Free energy of a sixteen-vertex model on the square lattice

Each edge of the infinite square lattice is empty (0) or carries a bond (1). A vertex has Boltzmann weight 1 with no bond or two bonds in line; 2 with one bond or three bonds; 3 with four bonds; and is otherwise forbidden. Bound κ = lim Z^(1/N), where Z sums these weights on a rectangle of N vertices, with the outgoing edges free. The free energy per vertex is −kT ln κ.

Bounds are rounded outwards (lower ones down, upper ones up). Gaps and percentages come from the printed numbers.

Let λₙ and μₙ be the growth factors of Z per row on an open strip and on a cylinder, with rows of n vertices. Building Z column by column instead uses a matrix S that is symmetric, because the weights are mirror symmetric. Rayleigh's principle for S, with half of a strip as trial vector, gives κ^(n−m) ≥ λₙ/λₘ for even m < n, and tr Sⁿ gives κⁿ ≤ μₙ for even n (Calkin–Wilf).

Each growth factor is the top eigenvalue of a transfer matrix T, in which a row stands for the n edges that lead to the next. Rows equivalent under spatial symmetry form one class. Entry (i, j) sums the weights of all rows of class j that can follow one of class i. Rows that are forbidden, or that nothing can follow, are left out.

With no vertices a row is one free edge, so λ₀ = 2.
Strip of 1, on 0, 1: T = [6 4; 4 8], so λ₁ = 7 + √17 ≈ 11.123.
Strip of 2, on 00, 01, 11: T = [18 24 8; 12 32 16; 8 32 34] has the characteristic factor x³ − 84x² + 1412x − 4672, so λ₂ ≈ 62.654.
Cylinder of 2, joined both ways round, on 00, 01, 11: T = [10 8 8; 4 20 8; 8 16 18] has the characteristic factor x³ − 48x² + 516x − 1488, so μ₂ ≈ 34.175.
Strip of 3, on 000, 001, 010, 011, 101, 111: T = [54 72 36 48 24 16; 36 96 24 64 48 32; 36 48 72 96 16 32; 24 64 48 134 32 68; 24 96 16 64 94 68; 16 64 32 136 68 144] maps (20, 26, 26, 35, 34, 47) to (7136, 9216, 9248, 12366, 12024, 16656), so 12366/35 ≤ λ₃ ≤ 7136/20. Numerically, λ₃ ≈ 354.20.
Cylinder of 3, on 000, 001, 011, 111: T = [26 60 24 16; 20 52 64 16; 8 64 82 36; 16 48 108 76] maps (24, 31, 42, 59) to (4436, 5724, 7744, 10892), so 7744/42 ≤ μ₃ ≤ 4436/24. Numerically, μ₃ ≈ 184.53.
Strip of 4, on 0000, 0001, 0010, 0011, 0101, 0110, 0111, 1001, 1011, 1111: T = [162 216 216 144 144 72 96 72 96 32; 108 288 144 192 192 48 128 144 192 64; 108 144 288 192 192 144 192 48 128 64; 72 192 192 338 192 96 268 96 268 136; 72 192 192 192 314 96 268 96 252 136; 72 96 288 192 192 306 408 32 128 136; 48 128 192 268 268 204 568 64 272 288; 72 288 96 192 192 32 128 290 376 136; 48 192 128 268 252 64 272 188 536 288; 32 128 128 272 272 136 576 136 576 610] maps (13, 17, 17, 23, 22, 23, 31, 22, 30, 42) to (26370, 34076, 34236, 45842, 44688, 46046, 62088, 44180, 59988, 83884), so 45842/23 ≤ λ₄ ≤ 44688/22. Numerically, λ₄ ≈ 2004.5.
Cylinder of 4, on 0000, 0001, 0011, 0101, 0111, 1111: T = [82 208 160 80 64 32; 52 228 176 88 176 32; 40 176 282 96 264 72; 40 176 192 170 264 72; 16 176 264 132 428 152; 32 128 288 144 608 322] maps (7, 9, 12, 12, 17, 24) to (7182, 9344, 12616, 12424, 17372, 24624), so 17372/17 ≤ μ₄ ≤ 12616/12. Numerically, μ₄ ≈ 1031.7.

Each eigenvalue lies between a Rayleigh quotient and the largest ratio (Tv)ᵢ/vᵢ of a positive vector (Collatz–Wielandt), and what follows uses those enclosures unrounded, or the exact values. The table skips some odd n, takes the best m, and gives the least gap so far in ln κ over the estimated entropy, Δ ≈ 1.02 per vertex.
n | m | κ ≥ | κ ≤ | gap/Δ | time
1 | 0 | 5.5615 | – | – | <0.01 s
2 | 0 | 5.5970 | 5.8460 | 4.3% | <0.01 s
3 | 2 | 5.6533 | – | 3.3% | <0.01 s
4 | 2 | 5.6562 | 5.6675 | 0.20% | <0.01 s
5 | 4 | 5.6606 | – | 0.12% | <0.01 s
6 | 4 | 5.66088 | 5.66154 | 0.011% | <0.01 s
8 | 6 | 5.661234 | 5.661278 | 0.00076% | <0.01 s
10 | 8 | 5.6612612 | 5.6612642 | 5.2×10⁻⁵% | 0.01 s
12 | 10 | 5.66126321 | 5.66126342 | 3.6×10⁻⁶% | 0.05 s
14 | 12 | 5.661263363 | 5.661263379 | 2.8×10⁻⁷% | 0.2 s

In ln κ, the row n = 4 lies 0.088% of Δ below the best lower bound and 0.11% above the best upper one, whereas the naive λ₄^(1/4) = 6.691 lies 16% above the upper.

Altogether 1.7336470763 ≤ ln κ ≤ 1.7336470792. Averaging each vertex weight independently, like Pauling, gives κ ≈ 4 × 22/16 = 5.5000, whose logarithm lies 2.8% of Δ below the lower bound.